Free energy of the five-colouring problem on the square lattice with second neighbours

The infinite square lattice with second neighbours has a site at each integer (x,y). Sites that differ by (1,0) or (0,1) share a bond of type 1, and those that differ by (1,−1) or (1,1) share a bond of type 2. Each site has one of the colours a, b, c, d, e, and δᵢⱼ is 1 for equal colours and 0 otherwise. The Boltzmann weight has a factor (1 − δᵢⱼ) for each bond of type 1 and (5/2)^δᵢⱼ for each bond of type 2. Bound κ = lim Z^(1/N), where Z sums these weights on a rectangle of N sites with free boundaries. The free energy per site is −kT ln κ.

Bounds are rounded outwards (lower ones down, upper ones up). Gaps and percentages come from the printed numbers.

Let λₙ and μₙ be the growth factors of Z per row on an open strip and on a cylinder, with rows of n sites. Building Z column by column instead uses a matrix S that is symmetric, because the weights are mirror symmetric. Rayleigh's principle for S, with half of a strip as trial vector, gives κ^(n−m) ≥ λₙ/λₘ for odd m < n, and tr Sⁿ gives κⁿ ≤ μₙ for even n (Calkin–Wilf).

Each growth factor is the top eigenvalue of a transfer matrix T. Rows equivalent under spatial symmetry or any permutation of the states form one class. Entry (i, j) sums the weights of all rows of class j that can follow one of class i. Rows that are forbidden, or that nothing can follow, are left out.

Strip of 1, on a alone: λ₁ = 4.
Strip of 2, on ab alone: λ₂ = 109/4.
Cylinder of 2, joined both ways round, on ab alone: μ₂ = 1321/16.
Strip of 3, on aba, abc: 16T = [1321 2676; 892 1736], so λ₃ = (3057 + 43√5257)/32 ≈ 192.96.
Cylinder of 3, on abc alone: μ₃ = 695/4.
Strip of 4, on abab, abac, abca, abcd: 64T = [22009 71988 12684 36120; 11998 46622 11828 27176; 4228 23656 11120 20288; 6020 27176 10144 21428] maps (44, 29, 16, 18) to (3909152, 2558366, 1415160, 1600992), so 2558366/29 ≤ 64λ₄ ≤ 1600992/18. Numerically, λ₄ ≈ 1383.0.
Cylinder of 4, on abab, abac, abcd: 256T = [452161 911472 278400; 151912 483656 194432; 46400 194432 142400] maps (52, 23, 9) to (46981828, 20773400, 8166336), so 20773400/23 ≤ 256μ₄ ≤ 8166336/9. Numerically, μ₄ ≈ 3529.9.

Each eigenvalue lies between a Rayleigh quotient and the largest ratio (Tv)ᵢ/vᵢ of a positive vector (Collatz–Wielandt), and what follows uses those enclosures unrounded, or the exact values. The table takes the best m, and gives the least gap so far in ln κ over the estimated entropy, Δ ≈ 0.80 per site. The time at n = 5 includes finding μ₅.
n | m | κ ≥ | κ ≤ | gap/Δ | time
2 | 1 | 6.8125 | 9.0864 | 36% | <0.01 s
3 | 1 | 6.9455 | – | 34% | <0.01 s
4 | 3 | 7.1670 | 7.7080 | 9.1% | 0.02 s
5 | 3 | 7.1853 | – | 8.8% | 0.1 s
6 | 5 | 7.2220 | 7.4512 | 3.9% | 0.7 s
7 | 5 | 7.2272 | – | 3.8% | 0.7 s
8 | 7 | 7.2388 | 7.3620 | 2.1% | 15 s

Parity matters here: μ₃^(1/3) = 5.580 is below κ.

Altogether 1.979 ≤ ln κ ≤ 1.997. Averaging each interaction independently, like Pauling, gives κ ≈ 5 × (4/5)² × 169/100 = 5.4080, whose logarithm lies 36% of Δ below the lower bound.